Choosing moments to bound the energy of a nine-site piece of the triangular lattice in the Hubbard model

The sites, with one orbital each, lie on a triangular grid:

 1   2   3   4
       5       6
         7   8   9

The 11 nearest-neighbour bonds are 1–2–3–4, 7–8–9, 2–5, 3–5, 4–6, 5–7, 6–8 and 6–9. The Hamiltonian is H = −t Σ hᵢⱼ + U Σ nᵢ↑nᵢ↓, where hᵢⱼ = Σσ (c†ᵢσ cⱼσ + h.c.) hops along a bond. Here t = 1 and U = 2, so energies are in units of t.

E₀ is the lowest energy of this finite lattice model with nine electrons. Which of nine families of constraints raise a lower bound on it most cheaply?

Bounds are rounded outwards (lower ones down, upper ones up). Unless stated otherwise, gaps and percentages come from the printed numbers.

The one-electron levels are −2.607, −2.083, −1, −0.565, 0.309, 1, 1.233, 1.712 and 2, so nine free electrons leave an open shell, with one in the orbital at 0.309, at a total of −12.20. With the interaction, the best determinant found gives E₀ ≤ −7.7658, and a Lanczos vector of spin 1/2 over 15,876 determinants gives E₀ ≤ −8.2603. Their difference, 0.4945, serves as the correlation energy.

A ground state chosen with total Sᶻ = ½ makes the matrix ⟨A†B⟩ positive semidefinite for A, B in any list of operators, and has ⟨A†(Σnᵢ − 9)⟩ = ⟨A†(Sᶻ − ½)⟩ = 0, so the least ⟨H⟩ under these conditions is a lower bound. The first list has 1, cᵢσ, nᵢ, nᵢ↑nᵢ↓, cᵢ↑cᵢ↓, the spins Sᵢ and their adjoints. Averaging over the symmetry (3↔5, 4↔7, 6↔8) leaves 282 unknown moments, and the bound is −11.9014. No state has the optimal moments found. They make site 2 empty, single and double with probabilities p₀ = 0.000, p₁ = 1.000 and p₂ = 0.000, for which Cauchy–Schwarz limits √(⟨h₁₂⟩² + ⟨h₂₃⟩² + ⟨h₂₅⟩²) to √(8p₁)(√p₀ + √p₂) = 0.00, yet they have √(1.655² + 0.694² + 0.694²) = 1.92.

At site 2 the equations of motion are
  [c₂↑, H] = −c₁↑ − c₃↑ − c₅↑ + 2n₂↓c₂↑,
  [n₂↓c₂↑, H] = 2n₂↓c₂↑ − (n₂↓c₁↑ − S⁻₂c₁↓ + c†₁↓c₂↑c₂↓) − (n₂↓c₃↑ − S⁻₂c₃↓ + c†₃↓c₂↑c₂↓) − (n₂↓c₅↑ − S⁻₂c₅↓ + c†₅↓c₂↑c₂↓).
They suggest some of these nine candidates, each taken together with adjoints, spin-rotated images and i ↔ j:
- Hubbard operators: nᵢ↓cᵢ↑ on the 9 sites
- bond hops: c†ᵢσ cⱼσ′ on the 11 bonds
- spin-dressed electrons: Sᶻᵢcⱼ↑ + S⁻ᵢcⱼ↓ on the 11 bonds
- charge-dressed electrons: nᵢcⱼ↑ on the 11 bonds
- exchange operators: Sᵢ·Sⱼ on the 11 bonds
- spin-dressed Hubbard operators: Sᶻᵢ(nⱼ↓ − ½)cⱼ↑ + S⁻ᵢ(nⱼ↑ − ½)cⱼ↓ on the 11 bonds
- distant hops: c†ᵢσ cₖσ′ on the 12 pairs i, k two bonds apart
- distant pairs: cᵢσ cₖσ′ on the 12 pairs i, k two bonds apart
- three-site density matrices: ρ ⪰ 0 on the 14 connected triples

Each round tries every candidate left. The table gives the share of the remaining gap that it closes, and in brackets the moments that it adds. Of those that close at least 2% and a third of the round's largest share, the best per added moment is kept. A row ends when its family is kept, and too large means over 3500 moments. Nothing tried in round 5 reaches 2%, so we stop there. Figures for sets whose bounds aren't printed use unrounded values.

candidate | round 1 | round 2 | round 3 | round 4 | round 5
Hubbard operators | 87% (120)
bond hops | 83% (640) | 15% (616) | 4% (544) | 3% (544) | 0.4% (436)
spin-dressed electrons | <0.1% (426) | 62% (538)
charge-dressed electrons | 53% (404) | 28% (510) | 18% (822) | 12% (1156) | too large
exchange operators | 0% (153) | 0% (153) | 0% (145) | <0.1% (135) | 0% (99)
spin-dressed Hubbard operators | 0.2% (462) | 16% (538) | 22% (806)
distant hops | 6% (703) | 0% (679) | 0.4% (615) | 0.3% (615) | 0% (597)
distant pairs | 5% (318) | 0% (294) | 0.1% (294) | 0% (294) | 0% (282)
three-site density matrices | 72% (1256) | 24% (1182) | 15% (988) | 17% (822)

round | added | moments | largest block | seconds for the kept set | E₀ ≥ | gap/correlation energy
1 | Hubbard operators | 402 | 17 | 0.1 | −8.7292 | 95%
2 | spin-dressed electrons | 940 | 24 | 0.7 | −8.4399 | 36%
3 | spin-dressed Hubbard operators | 1746 | 36 | 2.7 | −8.3996 | 28%
4 | three-site density matrices | 2568 | 36 | 9.2 | −8.3763 | 23%

The spin-dressed electrons work together with the Hubbard operators: they raise the bound by under 0.001 in round 1, but by 0.2893 in round 2. Once the Hubbard operators are in, the gain from bond hops falls from 3.015 to 0.068. Leaving one family out of the final set multiplies its gap by 3.1 (Hubbard operators), 2.2 (spin-dressed electrons), 1.31 (spin-dressed Hubbard operators) and 1.20 (three-site density matrices).

Here are some uncertified moments of the optima found, beside the symmetry-averaged trial state's. Spin correlations are left out where the energy needn't fix them yet.

moment | round 1 | round 2 | round 4 | trial state
⟨n₁⟩ | 1.071 | 1.121 | 1.126 | 1.143
⟨n₂⟩ | 0.992 | 1.008 | 1.007 | 1.010
⟨n₃⟩ | 0.963 | 0.943 | 0.943 | 0.938
⟨n₄⟩ | 1.075 | 1.088 | 1.089 | 1.092
⟨n₆⟩ | 0.935 | 0.908 | 0.907 | 0.895
⟨n₁↑n₁↓⟩ | 0.142 | 0.200 | 0.209 | 0.230
⟨n₂↑n₂↓⟩ | 0.158 | 0.182 | 0.184 | 0.190
⟨n₃↑n₃↓⟩ | 0.131 | 0.151 | 0.157 | 0.166
⟨n₄↑n₄↓⟩ | 0.183 | 0.211 | 0.218 | 0.232
⟨n₆↑n₆↓⟩ | 0.125 | 0.141 | 0.146 | 0.150
⟨h₁₂⟩ | 1.361 | 1.459 | 1.474 | 1.510
⟨h₂₃⟩ | 0.809 | 0.761 | 0.753 | 0.728
⟨h₃₄⟩ | 1.119 | 1.138 | 1.143 | 1.140
⟨h₃₅⟩ | 0.969 | 1.060 | 1.074 | 1.123
⟨h₄₆⟩ | 1.142 | 1.179 | 1.188 | 1.197
⟨S₁·S₂⟩ | – | −0.355 | −0.353 | −0.360
⟨S₂·S₃⟩ | – | −0.090 | −0.074 | −0.062
⟨S₃·S₄⟩ | – | −0.208 | −0.199 | −0.180
⟨S₃·S₅⟩ | – | −0.184 | −0.183 | −0.175

The mean occupations per one-electron orbital, each rounded on its own, are:

level | round 1 | round 2 | round 4 | trial state
−2.607 | 1.985 | 1.965 | 1.971 | 1.968
−2.083 | 1.976 | 1.956 | 1.960 | 1.959
−1.000 | 1.906 | 1.936 | 1.937 | 1.946
−0.565 | 1.741 | 1.863 | 1.875 | 1.910
0.309 | 0.902 | 0.970 | 0.948 | 0.970
1.000 | 0.248 | 0.104 | 0.106 | 0.043
1.233 | 0.147 | 0.121 | 0.114 | 0.106
1.712 | 0.057 | 0.053 | 0.057 | 0.057
2.000 | 0.039 | 0.031 | 0.030 | 0.040

With the multipliers checked in interval arithmetic, the families kept give −8.3763 ≤ E₀ ≤ −8.2603. For other values of U, here is the bracket with the first list and Hubbard operators, and the share of it that one more family closes.

U | −8 | −2 | 1 | 4 | 8 | 16
E₀ ≤ | −37.283 | −17.283 | −10.078 | −5.583 | −3.103 | −1.602
E₀ ≥ | −38.761 | −17.656 | −10.213 | −6.689 | −4.385 | −2.476
bond hops | 6% | 9% | 4% | 17% | 15% | 12%
spin-dressed electrons | 13% | 24% | 59% | 61% | 65% | 71%
charge-dressed electrons | 31% | 35% | 38% | 20% | 16% | 12%
exchange operators | 0% | 0% | 0% | 0% | 0% | 0%
spin-dressed Hubbard operators | 6% | 10% | 15% | 21% | 40% | 66%
distant hops | 0% | 0% | 0% | 0% | 0% | 0%
distant pairs | 0% | 0% | 0% | 0% | 0% | 0%
three-site density matrices | 55% | 30% | 18% | 30% | 38% | 46%